Frustrating spins 1/2 on a triply bridged pair of tetrahedra

All 8 sites have spin s = 1/2. H = Σ J Sᵢ·Sⱼ over 15 bonds:
J = 4 on 2–7, 3–6, 4–5
J = 1 on 1–2, 1–3, 1–4, 5–8, 6–8, 7–8
J = x on 2–3, 2–4, 3–4, 5–6, 5–7, 6–7
As x rises from 0, bound the first point x* at which the ground state's total spin changes.

Bounds are rounded outwards (lower ones down, upper ones up), and the intercepts and slopes of the states' lines are rounded up.

Write H = A + xB. For x ≤ 0, Lieb–Mattis applies to the sublattices {1,5,6,7} and {2,3,4,8}, of spins 4×1/2 = 2 and 4×1/2 = 2, so S = 0. Let E be the lowest energy with S = 0, and F that of the other 4 sectors. Certified diagonalization (<0.1 s) gives, at x = 0:
S | multiplets | energy ≥ | slope ⟨B⟩ ≤
0 | 14 | −9.639 | 0.284
1 | 28 | −9.193 | 0.097
2 | 20 | −4.780 | 1.069
3 | 7 | −0.233 | 1.501
The one sector left out has energy ≥ 4.499.

Split B into solvable pieces, with S(…) summing spins:
  0.5 S(2,3,4)² ≥ 0.5×(1/2)×(3/2) = 0.375; likewise S(5,6,7)²
Subtract the squares' s(s+1) terms, 3×0.75 = 2.25. So B ≥ 2×0.375 − 2.25 = −1.5. By Weyl, F ≥ −9.193 − 1.5x while E's state at x = 0 gives E ≤ −9.638 + 0.284x, so x* ≥ 0.445/1.784 ≥ 0.249.

E and F are concave, so they lie above their chords and below their states' lines ⟨A⟩ + x⟨B⟩. The spin holds while one of E's lines is under F's chords, and has changed once one of F's lines is under E's chords.
x = 2: E ≥ −10.26 with line −8.644 − 0.807x, and F ≥ −10.076 (S = 1) with line −8.328 − 0.873x.
  −9.638 + 0.284x minus F's chord is −0.445 at 0 and 1.006 at 2, so x* ≥ 2×0.445/1.451 ≥ 0.61.
x = 1: E ≥ −9.669 with line −9.331 − 0.337x, and F ≥ −9.388 (S = 1) with line −8.917 − 0.469x.
  [0, 1] is safe: at worst, where two of E's lines meet at 0.307/0.621, −9.497 < −9.290.
  [1, 2] is safe: at worst, where two of E's lines meet at 0.687/0.47, −9.823 < −9.706.

So S = 0 for every x up to 2, and x* is larger, if it exists. Classical spins start to cant near 0.333. Further diagonalization finds a ground state with S = 0 at x = 3, 5 and 10.